Certified bond orders and spin densities of a seven-site cluster with 12 bonds in the Hubbard model

The seven sites have one orbital each, and the 12 bonds are 1–2–3–4–5–6, 1–3, 1–4, 2–4, 2–5, 2–6, 2–7 and 4–6. The Hamiltonian is H = −t Σ hᵢⱼ + U Σ nᵢ↑nᵢ↓, where hᵢⱼ = Σσ (c†ᵢσ cⱼσ + h.c.) hops along a bond. Here t = −1 and U = 4, so energies are in units of |t|.

Consider the lowest state of this finite lattice model with five electrons and total spin S = Sᶻ = 1/2, or the equal mixture if there are several. We bound its expectation values of 12 local operators X, such as h₂₄, Sᶻ₄, n₇↑n₇↓ and S₂·S₇. A bond's order is ⟨hᵢⱼ⟩/2.

Bounds are rounded outwards (lower ones down, upper ones up, after a tiny safety margin that can shift even round values). Ratios and percentages come from the printed numbers.

The one-electron levels are −2, −1.292, −1 (twice), 0.397, 1 and 3.895, so five free electrons leave an open shell, with one in the two orbitals at −1. A Lanczos vector of spin 1/2 over 735 determinants shows that the lowest doublet has ⟨H⟩ ≤ −5.8670, against −5.4340 for the best determinant found, a correlation energy of 0.4330. So that doublet's ⟨X⟩ lies between the least and greatest values over all moments that obey its ceiling on ⟨H⟩, make ⟨A†B⟩ a positive semidefinite matrix, and have ⟨A†Z⟩ = 0 for Z = Σnᵢ − 5 and the total Sᶻ − 1/2 and S⁺. They are also invariant under the eight permutations of the sites that preserve H. A and B run over 1, cᵢσ, nᵢ, nᵢ↑nᵢ↓, cᵢ↑cᵢ↓ and the spins Sᵢ and the families below, together with adjoints, spin-rotated images and i ↔ j.

level | added | moments | ⟨H⟩ ≥ | room under the ceiling | room/correlation energy | seconds for all X
1 | nᵢ↓cᵢ↑ on the 7 sites | 154 | −6.6829 | 0.8159 | 188% | 1.8
2 | Sᶻᵢcⱼ↑ + S⁻ᵢcⱼ↓ on the 12 bonds; Sᶻᵢcₖ↑ + S⁻ᵢcₖ↓ on the 9 pairs i, k two bonds apart | 602 | −5.9802 | 0.1132 | 26% | 19
3 | c†ⱼ↓cᵢ↑cᵢ↓ on the 12 bonds; nᵢcⱼ↑ on the 12 bonds; c†ᵢσ cⱼσ′ and cᵢσ cⱼσ′ on the 12 bonds | 1409 | −5.8932 | 0.0262 | 6.1% | 130
4 | stationarity conditions, ⟨[H, A†B]⟩ = 0, true of any eigenstate, for A and B of the form cᵢ↑ or nᵢ↓cᵢ↑ | 1409 | −5.8884 | 0.0214 | 4.9% | 140

Each end of each interval on ⟨X⟩ has its own verified certificate.

X | level 1 | level 2 | level 3 | level 4 | symmetry-averaged trial state
h₁₂ | [−0.87, 0.02] | [−0.69, −0.40] | [−0.633, −0.495] | [−0.586, −0.531] | −0.578
h₁₃ | [−1.32, −0.06] | [−0.74, −0.40] | [−0.629, −0.488] | [−0.597, −0.522] | −0.555
h₁₄ | [−0.93, −0.07] | [−0.71, −0.34] | [−0.617, −0.431] | [−0.578, −0.479] | −0.519
h₂₄ | [−1.13, 1.02] | [−0.41, 0.43] | [−0.190, 0.212] | [−0.097, 0.106] | 0.027
h₂₇ | [−1.73, 0.03] | [−1.42, −0.80] | [−1.285, −0.991] | [−1.206, −1.067] | −1.166
h₂₄ − h₂₇ | [−0.42, 2.15] | [0.66, 1.57] | [0.922, 1.362] | [1.062, 1.225] | 1.193
Sᶻ₁ | [−0.08, 0.26] | [−0.03, 0.19] | [−0.007, 0.099] | [−0.003, 0.084] | 0.002
Sᶻ₄ | [−0.25, 0.49] | [−0.13, 0.41] | [0.089, 0.355] | [0.121, 0.327] | 0.313
n₂↑n₂↓ | [−0.01, 0.33] | [0.015, 0.175] | [0.0490, 0.1317] | [0.0726, 0.1011] | 0.0940
n₇↑n₇↓ | [−0.01, 0.22] | [−0.001, 0.060] | [0.0023, 0.0337] | [0.0104, 0.0195] | 0.0142
S₁·S₃ | [−0.65, 0.65] | [−0.056, 0.132] | [0.042, 0.113] | [0.049, 0.102] | 0.099
S₂·S₇ | [−0.67, 0.67] | [−0.39, −0.02] | [−0.300, −0.122] | [−0.256, −0.157] | −0.216

Level 2 proves that ⟨h₂₄⟩ > ⟨h₂₇⟩. Subtracting level 4's intervals of h₂₄ and h₂₇ would give [0.970, 1.312], 2.10 times as wide as bounding the difference itself. Stationarity narrows the intervals by 18% for Sᶻ₁ up to 71% for n₇↑n₇↓.

A worse trial state raises the ceiling. At level 3 the interval for h₂₇ then grows like this:

ceiling raised by | room | interval | width/√room
0 | 0.0262 | [−1.285, −0.991] | 1.8
0.03 | 0.0562 | [−1.350, −0.917] | 1.8
0.08 | 0.1062 | [−1.424, −0.827] | 1.8
0.4 | 0.4262 | [−1.669, −0.437] | 1.9

From the first row to the third, the width goes as the room to the power 0.51, near the ½ expected if the least energy at fixed ⟨X⟩ is quadratic in ⟨X⟩.